A self-gravitating Bose mixture of 4 + 3 particles with masses 1 and 3

In the 3D continuum (ħ = 1), 4 bosons A of mass 1 and 3 bosons B of mass 3 attract through −g/r, with g = 1 for AA, 9 for BB and 3 for AB. Bound the lowest energy E at zero total momentum.

Final and intermediate bounds are rounded outwards (lower ones down, upper ones up). Gaps come from the printed bounds.

1. Sharing the kinetic energy. Give like pairs k = (pᵢ − pⱼ)/2, and unlike ones, with i in A, k = xpᵢ − ypⱼ, where x + y = 1. Each k is conjugate to its pair's separation, so if the kinetic energy is Σ ak², H is a sum of hydrogen atoms, each at least −g²/(4a). Let S and S′ be each species' sum of p², and ±Q its total momentum. Then Σ k² is (4S − Q²)/4 over AA, (3S′ − Q²)/4 over BB, and 3x²S + 4y²S′ + 2xyQ² over AB. Matching the kinetic energy fixes the three a. The best x below comes from a scan.
x = 3/4: (2/13)(4S − Q²)/4 + (2/13)(3S′ − Q²)/4 + (8/39)(27S/16 + S′/4 + 3Q²/8) = S/2 + S′/6,
so E ≥ −(6·1²/(2/13) + 3·9²/(2/13) + 12·3²/(8/39))/4 = −2145/4 ≥ −536.3.
x = 5/6: (18/361)(4S − Q²)/4 + (206/1083)(3S′ − Q²)/4 + (78/361)(25S/12 + S′/9 + 5Q²/18) = S/2 + S′/6,
so E ≥ −(6·1²/(18/361) + 3·9²/(206/1083) + 12·3²/(78/361))/4 ≥ −474.5.

2. Local energy. For ψ > 0, E is at least the least Hψ/ψ (Barta). Take a product of e^(−cr) over pairs, with c = μg and μ the reduced mass. Every 1/r cancels, each pair leaves −c²/(2μ), and each angle leaves −w cos θ, with w the product of the corner's two c over its mass. Maximize each triangle's three angles together. With unit vectors eᵢ along the opposite sides, taken round the triangle, Σ wᵢ cos θᵢ = w₁w₂w₃(Σ 1/wᵢ² − |Σ eᵢ/wᵢ|²)/2. Drop the square, unless one 1/w outweighs the other two: then the maximum is on a line, the two larger w less the smallest. Here c = 1/2 for AA, 27/2 for BB and 9/4 for AB, and the pairs leave −6·(1/4) − 3·(243/4) − 12·(27/8) = −897/4.
Four triangles AAA: w = 1/4, 1/4, 1/4 give at most 3·(1/4)/2 = 0.375
18 triangles AAB: w = 9/8, 9/8, 27/16 give at most ((27/16)·(9/8)/(9/8) + (27/16)·(9/8)/(9/8) + (9/8)·(9/8)/(27/16))/2 ≤ 2.063
Twelve triangles ABB: w = 81/16, 81/8, 81/8 give at most 81/8 + 81/8 − 81/16 ≤ 15.19
One triangle BBB: w = 243/4, 243/4, 243/4 give at most 3·(243/4)/2 ≤ 91.13
So E ≥ −897/4 − 4·0.375 − 18·2.063 − 12·15.19 − 91.13 ≥ −536.3.

3. Product states. Any state bounds E from above, by −V²/(4T) after the best dilation, where V is its attraction and T its kinetic energy less the centre of mass's. N particles of mass m add N(1/m − 1/13)⟨p²⟩/2 to T. Clouds from e^(−ar) and e^(−br) have ⟨1/r₁₂⟩ = ab(a² + 3ab + b²)/(a + b)³, which is 5a/8 at a = b. For e^(−ar²/2) and e^(−br²/2) it's 2√(ab/(π(a + b))). T is 24/13 of an A's ⟨p²⟩ plus 5/13 of a B's.
With A in e^(−r) and B in e^(−3r), T = 24/13 + (5/13)·9 = 69/13 and V = 6·5·1/8 + 27·5·3/8 + 36·3·(1² + 3·3 + 3²)/4³ ≥ 86.437. So E ≤ −86.437²/(4·(69/13)) ≤ −351.9.
With A in e^(−r²/2) and B in e^(−4r²), T = 1.5·(24/13 + (5/13)·8) = 96/13 and V = (2/√π)(6·√(1/2) + 27·√4 + 36·√(8/9)) ≥ 104.01. So E ≤ −104.01²/(4·(96/13)) ≤ −366.2.

Result: −474.5 ≤ E ≤ −366.2. Relative to the trial state's total binding, 366.2, the gaps are 46.5% (shared kinetic energy at x = 3/4), 29.6% (shared kinetic energy at x = 5/6) and 46.5% (local energy). Alone, each species' energy is at least −N²(N − 1)mg²/16 (Hall–Post), or −3 − 2187/8 in all, so mixing gains at least 89.8.

Second case. 4 bosons A of mass 1 and 3 bosons B of mass 3 attract through −g/r, with g = 1 for AA, 1 for BB and 1 for AB.

1. Sharing the kinetic energy.
x = 3/4: (2/13)(4S − Q²)/4 + (2/13)(3S′ − Q²)/4 + (8/39)(27S/16 + S′/4 + 3Q²/8) = S/2 + S′/6,
so E ≥ −(6·1²/(2/13) + 3·1²/(2/13) + 12·1²/(8/39))/4 = −29.25.
x = 0.7: (226/1089)(4S − Q²)/4 + (46/363)(3S′ − Q²)/4 + (650/3267)(1.47S + 0.36S′ + 0.42Q²) = S/2 + S′/6,
so E ≥ −(6·1²/(226/1089) + 3·1²/(46/363) + 12·1²/(650/3267))/4 ≥ −28.23.

2. Local energy. Here c = 1/2 for AA, 3/2 for BB and 3/4 for AB, and the pairs leave −6·(1/4) − 3·(3/4) − 12·(3/8) = −33/4.
Four triangles AAA: w = 1/4, 1/4, 1/4 give at most 3·(1/4)/2 = 0.375
18 triangles AAB: w = 3/8, 3/8, 3/16 give at most 3/8 + 3/8 − 3/16 = 0.5625
Twelve triangles ABB: w = 9/16, 3/8, 3/8 give at most ((9/16)·(3/8)/(3/8) + (9/16)·(3/8)/(3/8) + (3/8)·(3/8)/(9/16))/2 = 0.6875
One triangle BBB: w = 3/4, 3/4, 3/4 give at most 3·(3/4)/2 = 1.125
So E ≥ −33/4 − 4·0.375 − 18·0.5625 − 12·0.6875 − 1.125 = −29.25.

3. Product states. T is 24/13 of an A's ⟨p²⟩ plus 5/13 of a B's.
With A in e^(−7r) and B in e^(−12r), T = (24/13)·49 + (5/13)·144 = 1896/13 and V = 6·5·7/8 + 3·5·12/8 + 12·7·12·(7² + 3·7·12 + 12²)/19³ ≥ 114.14. So E ≤ −114.14²/(4·(1896/13)) ≤ −22.33.
With A in e^(−r²) and B in e^(−5r²/2), T = 1.5·((24/13)·2 + (5/13)·5) = 219/26 and V = (2/√π)(6·√1 + 3·√(5/2) + 12·√(10/7)) ≥ 28.306. So E ≤ −28.306²/(4·(219/26)) ≤ −23.78.

Result: −28.23 ≤ E ≤ −23.78. Relative to the trial state's total binding, 23.78, the gaps are 23.0% (shared kinetic energy at x = 3/4), 18.7% (shared kinetic energy at x = 0.7) and 23.0% (local energy). Alone, each species' energy is at least −N²(N − 1)mg²/16 (Hall–Post), or −3 − 27/8 in all, so mixing gains at least 17.40.

Third case. 4 bosons A of mass 1 and 3 bosons B of mass 3 attract through −g/r, with g = 1 for AA, 1 for BB and 2 for AB.

1. Sharing the kinetic energy.
x = 3/4: (2/13)(4S − Q²)/4 + (2/13)(3S′ − Q²)/4 + (8/39)(27S/16 + S′/4 + 3Q²/8) = S/2 + S′/6,
so E ≥ −(6·1²/(2/13) + 3·1²/(2/13) + 12·2²/(8/39))/4 = −585/8 ≥ −73.13.

2. Local energy. Here c = 1/2 for AA, 3/2 for BB and 3/2 for AB, and the pairs leave −6·(1/4) − 3·(3/4) − 12·(3/2) = −87/4.
Four triangles AAA: w = 1/4, 1/4, 1/4 give at most 3·(1/4)/2 = 0.375
18 triangles AAB: w = 3/4, 3/4, 3/4 give at most 3·(3/4)/2 = 1.125
Twelve triangles ABB: w = 9/4, 3/4, 3/4 give at most ((9/4)·(3/4)/(3/4) + (9/4)·(3/4)/(3/4) + (3/4)·(3/4)/(9/4))/2 = 2.375
One triangle BBB: w = 3/4, 3/4, 3/4 give at most 3·(3/4)/2 = 1.125
So E ≥ −87/4 − 4·0.375 − 18·1.125 − 12·2.375 − 1.125 = −585/8 ≥ −73.13.

3. Product states. T is 24/13 of an A's ⟨p²⟩ plus 5/13 of a B's.
With A in e^(−3r) and B in e^(−5r), T = (24/13)·9 + (5/13)·25 = 341/13 and V = 6·5·3/8 + 3·5·5/8 + 24·3·5·(3² + 3·3·5 + 5²)/8³ ≥ 76.171. So E ≤ −76.171²/(4·(341/13)) ≤ −55.29.
With A in e^(−3r²/2) and B in e^(−7r²/2), T = 1.5·((24/13)·3 + (5/13)·7) = 321/26 and V = (2/√π)(6·√(3/2) + 3·√(7/2) + 24·√2.1) ≥ 53.869. So E ≤ −53.869²/(4·(321/26)) ≤ −58.76.

Result: −73.13 ≤ E ≤ −58.76. Relative to the trial state's total binding, 58.76, the gaps are 24.5% (shared kinetic energy at x = 3/4) and 24.5% (local energy). Alone, each species' energy is at least −N²(N − 1)mg²/16 (Hall–Post), or −3 − 27/8 in all, so mixing gains at least 52.38.